A wire network of seven cells at flux 1/8 per square

· · 1 2
3 4 5 ·
6 · 7 ·

Equal digits mark the unit squares of one cell, and thin wires follow the cells' outlines. With f = 1/8 flux quanta per square, bound the lowest eigenvalue λ of (−i d/ds − a)², where a is the vector potential along a wire and junctions are Kirchhoff. In a superconductor, λ sets the Little–Parks shift of Tc.

Bounds are rounded outwards (lower ones down, upper ones up). Percentages come from the printed bounds.

From the picture's lower left corner, the junctions are at A(3, 3), B(1, 2), C(2, 2), D(3, 2), E(0, 1), F(1, 1), G(2, 1), H(3, 1). A ring of length P whose flux is δ from an integer costs at least (2πδ/P)². Share out each wire's kinetic energy among rings:

cells enclosed | wires | P | flux | level | share | share×level ≥
1 | AC AD CD | 4 | 1/8 | π²/256 | 1/6 | 0.0064
2 | AD AD′ | 4 | 1/8 | π²/256 | 1/2 | 0.0192
3 | BE BF EF | 4 | 1/8 | π²/256 | 1/6 | 0.0064
4 | BC BF CG FG | 4 | 1/8 | π²/256 | 1/3 | 0.0128
5 | CD CG DH GH | 4 | 1/8 | π²/256 | 1/6 | 0.0064
6 | EF EF′ | 4 | 1/8 | π²/256 | 1/2 | 0.0192
7 | GH GH′ | 4 | 1/8 | π²/256 | 1/2 | 0.0192
1, 2 | AC AD′ CD | 6 | 1/4 | π²/144 | 1/3 | 0.0228
3, 6 | BE BF EF′ | 6 | 1/4 | π²/144 | 1/3 | 0.0228
5, 7 | CD CG DH GH′ | 6 | 1/4 | π²/144 | 1/6 | 0.0114
1, 2, 5 | AC AD′ CG DH GH | 8 | 3/8 | 9π²/1024 | 1/6 | 0.0144
3, 4, 6 | BC BE CG EF′ FG | 8 | 3/8 | 9π²/1024 | 1/6 | 0.0144
1, 3, 4, 5 | AC AD BC BE DH EF FG GH | 10 | 1/2 | π²/100 | 1/6 | 0.0164
1, 4, 5, 7 | AC AD BC BF DH FG GH′ | 10 | 1/2 | π²/100 | 1/6 | 0.0164
3, 4, 5, 7 | BC BE CD DH EF FG GH′ | 10 | 1/2 | π²/100 | 1/6 | 0.0164

No wire's shares may exceed 1 in all, and each wire collects share×level from every ring through it. The phase θ is for later.

wire | cells beside it | ℓ | θ = 2πf∫x dy | share used | cost per probability
AC | 1 | 2 | −π/2 | 1 | 0.0064 + 0.0228 + 0.0144 + 0.0164 + 0.0164 = 0.0764
AD | 1, 2 | 1 | −3π/4 | 1 | 0.0064 + 0.0192 + 0.0164 + 0.0164 = 0.0584
AD′ | 2 | 3 | −π | 1 | 0.0192 + 0.0228 + 0.0144 = 0.0564
BC | 4 | 1 | 0 | 1 | 0.0128 + 0.0144 + 0.0164 + 0.0164 + 0.0164 = 0.0764
BE | 3 | 2 | 0 | 1 | 0.0064 + 0.0228 + 0.0144 + 0.0164 + 0.0164 = 0.0764
BF | 3, 4 | 1 | −π/4 | 1 | 0.0064 + 0.0128 + 0.0228 + 0.0164 = 0.0584
CD | 1, 5 | 1 | 0 | 1 | 0.0064 + 0.0064 + 0.0228 + 0.0114 + 0.0164 = 0.0634
CG | 4, 5 | 1 | −π/2 | 1 | 0.0128 + 0.0064 + 0.0114 + 0.0144 + 0.0144 = 0.0594
DH | 5 | 1 | −3π/4 | 1 | 0.0064 + 0.0114 + 0.0144 + 0.0164 + 0.0164 + 0.0164 = 0.0814
EF | 3, 6 | 1 | 0 | 1 | 0.0064 + 0.0192 + 0.0164 + 0.0164 = 0.0584
EF′ | 6 | 3 | π/4 | 1 | 0.0192 + 0.0228 + 0.0144 = 0.0564
FG | 4 | 1 | 0 | 1 | 0.0128 + 0.0144 + 0.0164 + 0.0164 + 0.0164 = 0.0764
GH | 5, 7 | 1 | 0 | 1 | 0.0064 + 0.0192 + 0.0144 + 0.0164 = 0.0564
GH′ | 7 | 3 | π/4 | 1 | 0.0192 + 0.0114 + 0.0164 + 0.0164 = 0.0634

The cheapest wire bounds the whole, so λ ≥ 0.0564, set by AD′, EF′ and GH. From above, London's trial state has constant modulus. If its phase winds (0, 0, 0, 0, 0, 0, 0) times around the cells, its loop currents 2πj obey Kirchhoff's equations, with lengths as resistances and winding − flux as the source:

4j₁ − j₂ − j₅ = −1/8
−j₁ + 4j₂ = −1/8
4j₃ − j₄ − j₆ = −1/8
−j₃ + 4j₄ − j₅ = −1/8
−j₁ − j₄ + 4j₅ − j₇ = −1/8
−j₃ + 4j₆ = −1/8
−j₅ + 4j₇ = −1/8

Thus j ≈ (−0.0618, −0.0467, −0.0590, −0.0648, −0.0754, −0.0460, −0.0501), and Σj×(right side) ≈ 0.05048. Times 4π², over the total length 22, this gives λ ≤ 0.09059. The windings (0, 0, 0, 0, 1, 0, 0) give the next-lowest value, 0.3780.

Solving on each wire gives an exact count. The levels below k² number Σ⌊kℓ/π⌋ plus the negative pivots of the Hermitian matrix with diagonal Σ cot kℓ and off-diagonals −Σexp(iθ)/sin kℓ.

Here every kℓ is below π, so only the pivots count.

k | pivots, A to H | count
0.2998 | 5.49, 7.93, 9.15, 4.96, 5.01, 3.84, 4.52, 0.0020 | 0
0.2999 | 5.49, 7.93, 9.15, 4.96, 5.01, 3.84, 4.51, −0.0027 | 1

The count gives 0.089880 ≤ λ ≤ 0.089941. The rings reach 63% of that upper bound, and London's exceeds it by 0.72%.

The three methods at this and other fields:

flux f | rings' bound, best shares | λ | London's bound | windings
1/12 | 0.0259 | 0.0401 to 0.0402 | 0.0403 | (0, 0, 0, 0, 0, 0, 0)
1/8 | 0.0579 | 0.089880 to 0.089941 | 0.0906 | (0, 0, 0, 0, 0, 0, 0)
1/6 | 0.100 | 0.158 to 0.159 | 0.162 | (0, 0, 0, 0, 0, 0, 0)
1/4 | 0.181 | 0.297 to 0.298 | 0.363 | (0, 0, 0, 0, 0, 0, 0)
1/3 | 0.145 | 0.397 to 0.398 | 0.481 | (0, 0, 0, 0, 1, 0, 0)
5/12 | 0.214 | 0.459 to 0.460 | 0.553 | (0, 0, 1, 0, 1, 0, 0)
1/2 | 0.327 | 0.455 to 0.456 | 0.564 | (0, 1, 1, 0, 1, 0, 0)